Delsarte–Yudin and Cohn–Woo three-point bounds for 31 particles on the sphere S⁶ with the Coulomb repulsion 1/r

N = 31 classical particles lie on the unit sphere in ℝ⁷, and r is the chord between two. The energy E sums 1/r over all 465 pairs, and E₀ is its minimum.

Bounds are rounded outwards (lower ones down, upper ones up). The percentages that pairs and triples leave or close come from the printed bounds.

With t = x·y = 1 − r²/2, a pair has f(t) = 1/(2 − 2t)^(1/2). The zonal polynomials of S⁶ are P₁ = t, P₂ = (7t² − 1)/6, P₃ = (3t³ − t)/2, P₄ = (33t⁴ − 18t² + 1)/16, … By the addition theorem, each structure factor S_k = 1 + (2/31) Σ_pairs P_k(t) is a sum of squares. For h = Σ c_k P_k,
E = 480.5 c₀ − 15.5 h(1) + Σ_pairs (f − h) + 15.5 Σ_(k≥1) c_k S_k,
so E₀ ≥ 480.5 c₀ − 15.5 h(1) if h ≤ f and c₁, c₂, … ≥ 0.

Where should h touch f? The uniform moments are ⟨t^j⟩ = 0, 1/7, 0, 1/21, … If S₁ to S_m vanished, a particle's 30 partners would have Σ t^j = 31⟨t^j⟩ − 1 = −1, 24/7, −1, 10/21, … up to j = m. Rule m, the Gauss or Radau quadrature for these sums, puts w partners at each root t of a polynomial. As f's derivatives are nonnegative, its Hermite interpolant there is an h ≤ f. Each has c_k ≥ 0, and proves E₀ ≥ 15.5 Σ w f. The last column is the rule's own 1 + Σ w P_(m+1)(t), which no real configuration can make negative. All entries are calculated from the unrounded t and w.
m | polynomial | t (w) | f(t) | lower bound | S_(m+1)
1 | 30t + 1 | −1/30 (30) | 0.6956 | 323.4 | −4.0
2 | (t + 1)(203t − 17) | −1 (3.24), 0.084 (26.76) | 0.5000, 0.7387 | 331.51 | −3.3
3 | 161t² + 42t − 17 | −0.481 (10.84), 0.220 (19.16) | 0.5811, 0.8005 | 335.370 | 0.30
At m = 4 the rule needs w = −0.41 at t = −1. Rule 3 has S₅ = 2.2, S₆ = 1.4, S₇ = 0.22, S₈ = 0.88, S₉ = 1.3, and nothing negative up to k = 16, so by duality those degrees add nothing.

For an explicit h of degree 3, round the nodes to −0.5, −0.5, 0.2, 0.2 (doubled where h is tangent). Calculated unrounded and shown to 5 decimals, f's divided differences are
order 0: 0.57735, 0.57735, 0.79057, 0.79057
order 1: 0.19245, 0.3046, 0.49411
order 2: 0.16021, 0.27072
order 3: 0.15787
h = 0.57735 + 0.19245(t + 0.5) + 0.16021(t + 0.5)² + 0.15787(t + 0.5)²(t − 0.2)
= 0.70573 + 0.36056t + 0.28651t² + 0.15787t³
= 0.74666 + 0.41318 P₁ + 0.24558 P₂ + 0.10525 P₃.
Here f − h = (t + 0.5)²(t − 0.2)² f⁽⁴⁾(ξ)/24 ≥ 0, h(1) = 1.5107 and E₀ ≥ 335.35.

Could real particles follow rule 3? Call its shells A, B. The polynomials ℓ_a = Σ ℓ_ak P_k that are 1 on shell a and 0 on the others are 0.3137 − 1.428 P₁, 0.6863 + 1.428 P₁. Sums of their products would be uniform averages, so a pair in shell c, at t, would carry 31 Σ ℓ_ak ℓ_bk P_k(t)/n_k − ℓ_a(1)δ_bc − ℓ_b(1)δ_ac triangles with the other sides a and b, where n_k = 1, 7 counts harmonics. The table uses the unrounded t and ℓ.
ab on c | Gram determinant | count
AA on A | 0.085 | 0.94
AB on A | 0.591 | 8.9
BB on A | 0.626 | 10.26
AA on B | 0.591 | 5.036
AB on B | 0.626 | 5.805
BB on B | 0.876 | 12.355
The counts aren't all integers. About one particle, each of its B partners would see others at azimuthal cosines −0.556 (×5.805), 0.18 (×12.355), so (from the unrounded values) their structure factors on S⁵ would start 0, 0, 0.12, 0.84, 2.16, 0.95.

For three distinct particles x, y, z let u = x·y, v = x·z, p = y·z − uv and q = (1 − u²)(1 − v²). The zonal polynomials of the azimuths about x become Q₀ = 1, Q₁ = p, Q₂ = (6p² − q)/5, Q₃ = (8p³ − 3pq)/5, Q₄ = (80p⁴ − 48p²q + 3q²)/35, Q₅ = (24p⁵ − 20p³q + 3pq²)/7, … Averaged over triples, M_k[i, j] = 29⟨u^i v^j Q_k⟩ + ⟨u^(i+j) (1 − u²)^k⟩ is positive semidefinite, by the same addition theorem, and the Gram determinant requires q ≥ p². A semidefinite program adds this up to total degree D, and interval arithmetic verifies its bound.
D | moments | nearest shells t (w) with w > 0.06, uncertified | lower bound | seconds
6 | 22 | −0.48 (10.8), 0.22 (19.2) | no gain | 0.1
8 | 40 | −0.48 (10.8), 0.22 (19.2) | no gain | 0.4
10 | 66 | −0.48 (10.8), 0.22 (19.2) | no gain | 0.7
12 | 101 | −0.48 (10.8), 0.22 (19.2) | no gain | 1.7

The best of 1000 numerical descents has, numerically, 7 kinds of site, with t from −0.628 to 0.396. Its verified energy gives 335.370 ≤ E₀ ≤ 335.624. Random positions average 354.29, so the correlation energy (the amount that the upper bound saves) is 18.67. Pairs alone leave 1.4% of the correlation energy. Triples close 0% of that at D = 6, 0% at D = 8, 0% at D = 10 and 0% at D = 12, leaving 1.4%.